Weighted clusters for the spin-1/2 XXZ model on the columnar dimer cubic lattice, J = (1, 0.4, 0.3), Δ = 2

Spins 1/2 sit on the infinite columnar dimer cubic lattice. Its 3D cell has two sites (A1, A2), and A2(−1,0,0) is A2 shifted by (−1,0,0) cells. Each cell's six bonds form three symmetry classes:
class 1, J₁ = 1: A1–A2 (making dimers)
class 2, J₂ = 0.4: A1–A2(−1,0,0) (making dimers)
class 3, J₃ = 0.3: A1–A1(0,1,0), A1–A1(0,0,1), A2–A2(0,1,0), A2–A2(0,0,1) (making sheets)
H = Σ J (SˣᵢSˣⱼ + SʸᵢSʸⱼ + Δ SᶻᵢSᶻⱼ) counts each bond once, with Δ = 2 and ħ = 1. Bound the ground-state energy per site, e.

Bounds are rounded outwards (lower ones down, upper ones up). Gaps and percentages come from the printed numbers.

Let t₁, t₂, t₃ be the means of ⟨SˣSˣ + SʸSʸ⟩ over each class and z₁, z₂, z₃ those of ⟨SᶻSᶻ⟩ over each class. Then e = 0.5 t₁ + 0.2 t₂ + 0.6 t₃ + z₁ + 0.4 z₂ + 1.2 z₃. One bond splits by its total Sᶻ, with levels −1, 0, 0.5 in class 1; −0.4, 0, 0.2 in class 2; −0.3, 0, 0.15 in class 3. Term by term, e ≥ −(1/2) × 1 − (1/2) × 0.4 − 2 × 0.3 = −1.3000.

Any state bounds e from above. These repeat a unit along the given cell vectors, perhaps with commuting or disjoint gates on top, so that interval arithmetic can evaluate them on the infinite lattice.
optimized unit | repeated by | e ≤
four unentangled spins | (1,0,0) (0,1,1) (0,1,−1) | −0.65 + 10⁻⁶
four spins with 12 commuting gates exp(−iθSᶻSᶻ), one a bond, in local axes | (1,0,0) (0,1,1) (0,1,−1) | −0.7017
one 16-site cluster | (1,0,2) (1,0,−2) (0,2,0) | −0.6962
one 16-site cluster joined by four 4-site gates | (1,0,0) (0,2,2) (0,2,−2) | −0.7020

For Anderson's cluster bound, spread one cell's total couplings, 1 for t₁, 0.4 for t₂, 1.2 for t₃, 2 for z₁, 0.8 for z₂ and 2.4 for z₃, over the matching terms in a cluster, to make an operator W. Averaged over its symmetry copies, ⟨W⟩ = 2e in the ground state, so e ≥ λ/2 for its lowest eigenvalue λ. The weights can be tuned, and other terms added with weights that cancel over equivalent places, since neither changes that average. These are five of 33 clusters tried with tuned weights, each the best trade-off of bound and simplicity in its size range, except IV, picked as a weaker contrast:
I, a square with three of its 16 neighbours: A1, A2, A2(0,1,0), A1(0,1,0), A1(0,−1,0), A2(0,−1,0), A1(1,0,0)
II, A1 with its six neighbours and two further sites: A1, A2(−1,0,0), A2, A1(−1,0,0), A1(1,0,0), A1(0,1,0), A1(0,−1,0), A1(0,0,1), A1(0,0,−1)
III, a class-1 bond with its ten neighbours: A1, A2, A1(1,0,0), A2(−1,0,0), A1(0,1,0), A1(0,−1,0), A1(0,0,1), A1(0,0,−1), A2(0,1,0), A2(0,−1,0), A2(0,0,1), A2(0,0,−1)
IV, a class-2 bond with its ten neighbours: A1, A2(−1,0,0), A2, A1(−1,0,0), A1(0,1,0), A1(0,−1,0), A1(0,0,1), A1(0,0,−1), A2(−1,1,0), A2(−1,−1,0), A2(−1,0,1), A2(−1,0,−1)
V, a class-1 bond with its ten neighbours and two further sites: A1, A2, A1(1,0,0), A2(−1,0,0), A1(−1,0,0), A2(1,0,0), A1(0,1,0), A1(0,−1,0), A1(0,0,1), A1(0,0,−1), A2(0,1,0), A2(0,−1,0), A2(0,0,1), A2(0,0,−1)

The table has certified lower bounds on e, with the number of free weights in brackets. The gap is from a row's best bound to the best trial state's energy, relative to that energy's magnitude, 0.7020.
cluster | sites | bonds by class | equal weights | tuned weights | added pair terms | added four-site terms | gap | seconds
I | 7 | 3+1+4 | −0.7687 | −0.7361 (4) | −0.7339 (8) | −0.7332 (41) | 4.4% | 0.4
II | 9 | 2+2+4 | −0.7955 | −0.7340 (4) | −0.7289 (10) | −0.7288 (14) | 3.8% | 1
III | 12 | 5+2+8 | −0.7540 | −0.7128 (2) | none free | −0.7126 (3) | 1.5% | 3
IV | 12 | 2+5+8 | −0.7660 | −0.7157 (2) | none free | −0.7157 (3) | 2.0% | 3
V | 14 | 7+2+8 | −0.7456 | −0.7072 (4) | −0.7066 (8) | not run | 0.66% | 8
On V, tuned weights close 88% of the gap from −0.7456 and added pair terms 1.4%.

Number the sites of V from 1 to 14. Each row's terms share its weight evenly.
for | terms | equal weight | mean in a ground state of that W | tuned weight
t₁ | 1–2 | 1/7 | −0.069 | 0.5
t₁ | 3–6, 4–5 | 2/7 | −0.313 | 0.1
t₁ | 7–11, 8–12, 9–13, 10–14 | 4/7 | −0.244 | 0.4
t₂ | 1–4, 2–3 | 0.4 | −0.103 | 0.4
t₃ | 1–7, 1–8, 1–9, 1–10, 2–11, 2–12, 2–13, 2–14 | 1.2 | −0.091 | 1.2
z₁ | 1–2 | 2/7 | −0.205 | 2.8
z₁ | 3–6, 4–5 | 4/7 | −0.243 | 0
z₁ | 7–11, 8–12, 9–13, 10–14 | 8/7 | −0.241 | −0.8
z₂ | 1–4, 2–3 | 0.8 | −0.183 | 0.8
z₃ | 1–7, 1–8, 1–9, 1–10, 2–11, 2–12, 2–13, 2–14 | 2.4 | −0.201 | 2.4
Equal weights let t₁ be −0.313 on 3–6 but −0.069 on the equivalent 1–2. Tuning gives these two terms the weights 0.050 and 0.50, and both means become −0.167 in a mixture of the tuned W's lowest states. For total Sᶻ = 0, 1, 2, 3, 4, W's lowest levels are −1.4148, −1.4114, −1.3769, −1.3450, −1.3132, and no other sector goes below the least of them. With these rounded weights, interval Cholesky factorization proves W ≥ −1.4149, so e ≥ −0.7075. The table's −0.7072 comes from a separate certificate, with the weights tuned to seven decimals.

That optimum still tells apart operators that the lattice makes equivalent. Added terms equalize the set below, the best of up to four tried, using one of the four further free weights.
added terms | mean beforehand | weight
Sᶻ₁Sᶻ₃, Sᶻ₂Sᶻ₄ | 0.215 | 0.29
Sᶻ₂Sᶻ₆, Sᶻ₁Sᶻ₅ | 0.209 | −0.29
The ten earlier weights are now 0.51, 0.13, 0.36, 0.4, 1.2, 3.03, −0.26, −0.77, 0.8, 2.4. With this rounding, W ≥ −1.4133, so e ≥ −0.7067, a gain of 0.0008. The table's −0.7066 comes from a separate certificate, with all eight free weights tuned to seven decimals.

The best lower bound is the table's entry for V with added pair terms, whose certificate isn't printed. So −0.7066 ≤ e ≤ −0.7020, which is 0.0520 to 0.0566 below the unentangled state's −0.65. Quantum Monte Carlo on 1200 sites at temperature 1/40 gives an uncertified −0.7036 ± 0.0001, 65% of the way from the lower bound to the upper.
uncertified mean | optimum of cluster V | best trial state | difference × coefficient in e
t₁ | −0.1676 | −0.1561 | 0.0058
t₂ | −0.0550 | −0.0426 | 0.0025
t₃ | −0.0443 | −0.0286 | 0.0094
z₁ | −0.2408 | −0.2444 | −0.0036
z₂ | −0.2157 | −0.2217 | −0.0024
z₃ | −0.2151 | −0.2210 | −0.0071
The last column adds up to 0.0046, which is cluster V's gap.

Retuning cluster III, without added terms, at other values of Δ gives these bounds, beside some of its uncertified means:
Δ | e ≥ | z₁ | z₂ | z₃
0.5 | −0.4114 | −0.13 | −0.04 | −0.03
1 | −0.4713 | −0.18 | −0.10 | −0.08
1.5 | −0.5754 | −0.23 | −0.19 | −0.17
2.5 | −0.8618 | −0.24 | −0.24 | −0.22
3 | −1.0157 | −0.25 | −0.24 | −0.23
4 | −1.3303 | −0.25 | −0.25 | −0.24
Used as a trial state at another Δ, the original ground state has energy e + (0.5 z₁ + 0.2 z₂ + 0.6 z₃)(Δ − 2), which can't be below that row's bound. Since e ≤ −0.7020, Δ = 3 gives 0.5 z₁ + 0.2 z₂ + 0.6 z₃ ≥ (−1.0157 + 0.7020)/1 ≥ −0.314 and Δ = 1.5 gives 0.5 z₁ + 0.2 z₂ + 0.6 z₃ ≤ (−0.5754 + 0.7020)/(−0.5) ≤ −0.253.